Bounds on the magnetization of the site-dependent Hubbard model on a chain with triangles, four-rings and five sites per cell at n = 1

Spin-½ electrons move on an infinite one-dimensional lattice with sites A, B, C, D and E in each cell. Each cell's bonds, with the far end's cell offset in brackets, are of four types:
  α: A–B, A–C, B–E, C–E
  β: A–D, D–E(1)
  γ: D–E, D–A(1)
  δ: A–E(1)
Coordination numbers are 5 for A and E, 2 for B and C, and 4 for D.

  H = −Σ_bonds t T_ij + Σ_sites U d_i,

with T_ij = Σ_σ (c†_iσ c_jσ + h.c.), n_i = n_i↑ + n_i↓ and d_i = n_i↑ n_i↓. Here t = 1; U = 0 on A and E; U = 6 on B, C and D. There is n = 1 electron per site. Let m be twice the total Sᶻ per site, and e(m) the lowest energy per site at that m. How large can m be in a ground state, with and without a field term −b m?

Bounds are rounded outwards (lower ones down, upper ones up), and the lines' intercepts down; a tiny safety margin can shift even round values. Percentages come from the printed numbers, and the percentage of saturation is rounded up.

Lower bounds come from Anderson's argument. In a symmetry-averaged state equivalent terms have equal means, so one cell of H − μ Σ n_i − 2bSᶻ has the same mean as any cluster operator h with the same total coefficient for each type of term. That mean is at least the lowest level of h over all particle numbers, or the sum of these if several clusters share h. The equivalent sites are A ~ E and B ~ C. The coefficients are optimized on the sites A0 B0 D0 E0 (I) and A0 B0 D0 E1 (II), and then on A0 D0 A1 B1 C1 D1 E1 E2, there with T_ij and S_i·S_j allowed on further pairs (S_i the spin at i), in 8 s a point. Sites are named by position, so B1 is site B of cell 1. Upper bounds are from matrix-product states of bond dimension up to 56. The gap between the two is given relative to the energy 1.029 that the lowest trial state gains over uncorrelated sites, filled at random so as to minimize just the on-site terms. These have energy 0.

At m = 1/5, with sites numbered from 1 as listed, the coefficients on four sites, at μ = 1.11 and b = 0, round to
  h on I = −1.56 T_12 − 2.44 T_24 − 1.27 T_13 − 2 T_34 + 12 d_2 + 6 d_3 + 0.12 n_1 − 0.34 n_4 − 2.22 n_2 − 0.98 n_3.
  h on II = −0.37 T_13 − 0.36 T_34 − T_14 − n_1 − n_4 − 0.13 n_3.
With 0, 1, 2, … electrons the lowest levels are about 0.00, −4.85, −8.727, −8.757, −8.765, −8.766, −5.86, 0.53, 11.16 on I; 0.00, −2.13, −4.266, −4.272, −4.277, −4.277, −4.277, −4.269, −4.260 on II. The proved minima give e ≥ [−8.7665 − 4.2771 + 1.11 × 5]/5 ≥ −1.499. A separate certificate, not shown, has less rounded coefficients, and its own minima over all particle numbers give −1.496.

At m = 13/15, the coefficients on four sites, at μ = 0.47 and b = 3, round to
  h on I = −1.63 T_12 − 2.23 T_24 + 0.14 T_13 − 2 T_34 + 11.78 d_2 + 2.16 d_3 − 0.28 n_1 − 1.12 n_4 − 0.92 n_2 − 0.05 n_3 − 0.98 Sᶻ_1 − 5.93 Sᶻ_4 − 11.56 Sᶻ_2 − 3.18 Sᶻ_3.
  h on II = −0.14 T_12 − 1.07 T_13 − 1.07 T_34 − T_14 + 0.22 d_2 + 3.84 d_3 + 0.22 n_1 + 0.24 n_4 − 0.02 n_2 − 0.42 n_3 − 2.61 Sᶻ_1 − 2.48 Sᶻ_4 − 0.44 Sᶻ_2 − 2.82 Sᶻ_3.
The levels are about 0.00, −8.38, −12.58, −13.08, −13.195, −13.194, −12.81, −7.93, 9.20 on I; 0.00, −3.46, −3.91, −4.154, −4.155, −4.151, −3.71, −1.21, 4.10 on II. The proved minima give e ≥ [−13.1951 − 4.1551 + 0.47 × 5 + 3 × 13/3]/5 ≥ −0.401. A separate certificate with less rounded coefficients gives −0.400.

The table's other lower bounds, including all those on 8 sites, come from separate certificates that are not shown. Unless stated otherwise, what follows uses the better lower bound in each row. Full polarization is m = 1. Each certificate holds at every m, as a line of slope b below e(m).
m | lower bound, 4 sites | lower bound, 8 sites | upper bound | gap | the better bound's line
0 | −1.496 | −1.141 | −1.028 | 11% | −1.141
1/5 | −1.496 | −1.141 | −1.029 | 11% | −1.143 + 0.006m
2/5 | −1.467 | −1.132 | −1.015 | 11% | −1.198 + 0.163m
3/5 | −1.200 | −1.016 | −0.950 | 6.4% | −2.202 + 1.976m
4/5 | −0.600 | −0.572 | −0.536 | 3.5% | −2.86 + 2.859m
13/15 | −0.400 | −0.382 | −0.365 | 1.7% | −2.86 + 2.859m
The fully polarized state is a single product state, with e(1) = 0 exactly.

Without a field, no line may lie above a trial energy at the ground state's m. Here the state with m = 1/5 reaches −1.029, so m ≤ (−1.029 + 2.202)/1.976 ≤ 0.60. That is 60% of saturation at most. By convexity and spin reversal e(0) is the minimum, so full polarization costs at least 0.000 + 1.029 = 1.029 and at most 0.000 + 1.141 = 1.141 per site. To beat the state with m = 13/15, saturation needs b ≥ (0.000 + 0.365)/(2/15) ≥ 2.737.

In a field, m minimizes e − bm. A line a + sm and a trial value Φ of e − bm then require a + (s − b)m ≤ Φ.
  At b = 0.6 the state with m = 3/5 reaches −1.310, so m ≥ (−1.310 + 1.141)/(0 − 0.6) ≥ 0.28 and m ≤ (−1.310 + 2.202)/(1.976 − 0.6) ≤ 0.65.
  At b = 1.1 the state with m = 3/5 reaches −1.610, so m ≥ (−1.610 + 1.198)/(0.163 − 1.1) ≥ 0.43 and m ≤ (−1.610 + 2.202)/(1.976 − 1.1) ≤ 0.68.
  At b = 1.7 the state with m = 3/5 reaches −1.970, so m ≥ (−1.970 + 1.198)/(0.163 − 1.7) ≥ 0.50 and m ≤ (−1.970 + 2.860)/(2.859 − 1.7) ≤ 0.77.
  At b = 2.3 the state with m = 4/5 reaches −2.376, so m ≥ (−2.376 + 1.198)/(0.163 − 2.3) ≥ 0.55 and m ≤ (−2.376 + 2.860)/(2.859 − 2.3) ≤ 0.87.

Convexity also brackets the field that holds a given m between chords (lower limits under 0.01 are left out):
  m = 1/5: b ≤ (−0.950 + 1.141)/0.4 ≤ 0.48
  m = 2/5: b ≤ (−0.950 + 1.132)/0.2 ≤ 0.91
  m = 3/5: b ≥ (−1.016 + 1.029)/0.4 ≥ 0.03 and b ≤ (−0.536 + 1.016)/0.2 ≤ 2.40
  m = 4/5: b ≥ (−0.572 + 0.950)/0.2 ≥ 1.89 and b ≤ (0.000 + 0.572)/0.2 ≤ 2.86
  m = 13/15: b ≥ (−0.382 + 0.536)/(1/15) ≥ 2.31 and b ≤ (0.000 + 0.382)/(2/15) ≤ 2.87